A one-dimensional cluster A₃BC with contact forces

The real line holds three bosons A of mass 3, one particle B of mass 2 and one particle C of mass 1. H = Σpᵢ²/2mᵢ + Σgᵢⱼδ(xᵢ − xⱼ) over ten pairs (ħ = 1), where g(AA) = −4, g(AB) = −3, g(AC) = −4 and g(BC) = −2. Is A₃BC stable, and where is the bottom E of its spectrum?

Decimal bounds, including those on the margin of stability, are rounded outwards (lower ones down, upper ones up). Percentages come from the printed bounds.

A pair of reduced mass μ has the cusp exp(−κ|x|), with κ = −μg: κ(AA) = 4 × 3/2 = 6, κ(AB) = 3 × 6/5 = 18/5, κ(AC) = 4 × 3/4 = 3 and κ(BC) = 2 × 2/3 = 4/3. So A₂ is bound at −½ × 6 × 4 = −12, AB is bound at −½ × 18/5 × 3 = −27/5, AC is bound at −½ × 3 × 4 = −6 and BC is bound at −½ × 4/3 × 2 = −4/3.

Hall–Post: the internal kinetic energy is the sum of the pairs' relative ones with weights (mᵢ + mⱼ)/12, and each weight divides that pair's energy. That gives E ≥ −3 × 12/(1/2) − 3 × (27/5)/(5/12) − 3 × 6/(1/3) − (4/3)/(1/4) = −12766/75 ≥ −170.2134.

Barta: E is at least the least Hψ/ψ of any positive ψ. The product ψ of the ten cusps cancels every δ, and decays in each gap at the rate a = Σκ of the pairs spanning it. With vᵢ = −∂ᵢ ln ψ/mᵢ, the ten orderings up to reflection have
ordering | a | v | Hψ/ψ = −Σ½mv² | probability, rounded to sum to 1
AAABC | 93/5, 126/5, 99/5, 31/3 | −31/5, −11/5, 9/5, 71/15, 31/3 | −10918/75 | 0.1247
AAACB | 93/5, 126/5, 99/5, 182/15 | −31/5, −11/5, 9/5, 23/3, 91/15 | −10198/75 | 0.1062
AABAC | 93/5, 126/5, 344/15, 31/3 | −31/5, −11/5, 17/15, 21/5, 31/3 | −10954/75 | 0.1076
AABCA | 93/5, 126/5, 344/15, 93/5 | −31/5, −11/5, 17/15, 13/3, 31/5 | −9994/75 | 0.0598
AACAB | 93/5, 126/5, 353/15, 182/15 | −31/5, −11/5, 5/3, 19/5, 91/15 | −9358/75 | 0.0893
AACBA | 93/5, 126/5, 353/15, 93/5 | −31/5, −11/5, 5/3, 37/15, 31/5 | −9754/75 | 0.0583
ABAAC | 93/5, 353/15, 344/15, 31/3 | −31/5, −37/15, 1/5, 21/5, 31/3 | −10774/75 | 0.1152
ABACA | 93/5, 353/15, 344/15, 93/5 | −31/5, −37/15, 1/5, 13/3, 31/5 | −9814/75 | 0.0640
ACAAB | 93/5, 344/15, 353/15, 182/15 | −31/5, −13/3, −1/5, 19/5, 91/15 | −9418/75 | 0.0982
BAAAC | 182/15, 353/15, 344/15, 31/3 | −91/15, −19/5, 1/5, 21/5, 31/3 | −10378/75 | 0.1767
The least value, in AABAC, proves E ≥ −10954/75 ≥ −146.0534. The probabilities go as 1/Πa, and averaging with their unrounded values gives E ≤ −136.7075.

The v need not be a gradient. Squaring ∂ᵢ + mᵢvᵢ proves E ≥ −max Σ½mv² whenever the separation speeds of two neighbours, before and after their exchange, add up to at least −2g: 8 for AA, 6 for AB, 8 for AC and 4 for BC. The optimum rounds to this, with v reversed and negated in mirror images.
ordering | v | Σ½mv²
AAABC | −6.12, −2.12, 1.88, 4.76, 9.59 | 136.86645
AAACB | −6.22, −2.22, 1.78, 7.21, 6.38 | 136.87425
AABAC | −6.09, −2.09, 1.09, 4.21, 9.7 | 137.00355
AABCA | −6.22, −2.22, 0.99, 3.95, 6.46 | 136.80395
AACAB | −6.4, −2.4, 1.46, 4.03, 6.45 | 137.10965
AACBA | −6.34, −2.34, 1.69, 2.73, 6.31 | 137.1119
ABAAC | −6.05, −2.57, 0.25, 4.25, 9.82 | 136.91235
ABACA | −6.21, −2.68, 0.11, 4.08, 6.51 | 136.94005
ACAAB | −6.57, −4.26, −0.12, 3.88, 6.35 | 136.74685
BAAAC | −6.24, −3.72, 0.28, 4.28, 9.97 | 136.99085
In BAAAC, for instance, BA has 2.52 + 3.48 = 6 with ABAAC, AA has 2 × 4 = 8 and AC has 5.69 + 2.31 = 8 with BAACA. Hence E ≥ −137.1119.

For an upper bound, let the rate in a gap depend freely on the two groups that it separates: a = 18.7 for A–A₂BC, 12.5 for B–A₃C, 9.9 for C–A₃B, 25.3 for A₂–ABC, 23.8 for AB–A₂C, 22.9 for AC–A₂B and 19.7 for BC–A₃.
ordering | probability | v | Σ½mv² | contacts Σga
AAABC | 0.1300 | −187/30, −2.2, 28/15, 4.9, 9.9 | 143.8 | −74.8 − 101.2 − 59.1 − 19.8 = −254.9
AAACB | 0.1030 | −187/30, −2.2, 28/15, 7.2, 6.25 | 135.8 | −74.8 − 101.2 − 78.8 − 25 = −279.8
AABAC | 0.1118 | −187/30, −2.2, 1.2, 13/3, 9.9 | 144.2 | −74.8 − 75.9 − 68.7 − 39.6 = −259
AABCA | 0.0592 | −187/30, −2.2, 1.2, 4.2, 187/30 | 134.1 | −74.8 − 75.9 − 45.8 − 74.8 = −271.3
AACAB | 0.0852 | −187/30, −2.2, 1.5, 113/30, 6.25 | 127.0 | −74.8 − 101.2 − 95.2 − 37.5 = −308.7
AACBA | 0.0570 | −187/30, −2.2, 1.5, 2.55, 187/30 | 131.5 | −74.8 − 101.2 − 47.6 − 56.1 = −279.7
ABAAC | 0.1189 | −187/30, −2.55, 0.3, 13/3, 9.9 | 142.1 | −56.1 − 71.4 − 91.6 − 39.6 = −258.7
ABACA | 0.0629 | −187/30, −2.55, 0.3, 4.2, 187/30 | 132.0 | −56.1 − 71.4 − 91.6 − 74.8 = −293.9
ACAAB | 0.0942 | −187/30, −4.2, −0.3, 113/30, 6.25 | 127.6 | −74.8 − 91.6 − 95.2 − 37.5 = −299.1
BAAAC | 0.1778 | −6.25, −113/30, 0.3, 13/3, 9.9 | 137.7 | −37.5 − 95.2 − 91.6 − 39.6 = −263.9
The unrounded entries give E ≤ −136.8255, and sums of 3, 8 and 24 such functions, with identical particles told apart and then symmetrized, give −136.8427, −136.8555 and −136.8593 (2.3 s).

Against E ≤ −136.8593, relative gaps are 24% for Hall–Post, 6.7% for Barta and 0.055% for the unrounded v, whose bound is −136.9345 (30 ms). Uncertified, the optimum's multipliers (and the trial state) give probability 0.178 (0.177) to BAAAC, 0.136 (0.133) to AAABC and 0.122 (0.120) to ABAAC, the trial state's three likeliest orderings, while ⟨δ⟩ is 9.79 (9.81) for AA, 7.55 (7.57) for AB, 6.49 (6.45) for AC and 5.31 (5.29) for BC.

The same bound on the fragments gives thresholds of at least −88.6647 for B + A₃C, at least −84.8293 for C + A₃B, at least −57.3041 for A + A₂BC, −148/3 for BC + A₃, at least −36.9637 for AB + A₂C, at least −35.6769 for AC + A₂B and at least −28.0933 for A₂ + ABC. So A₃BC is stable, by at least 48.1946, or about 35% of |E|.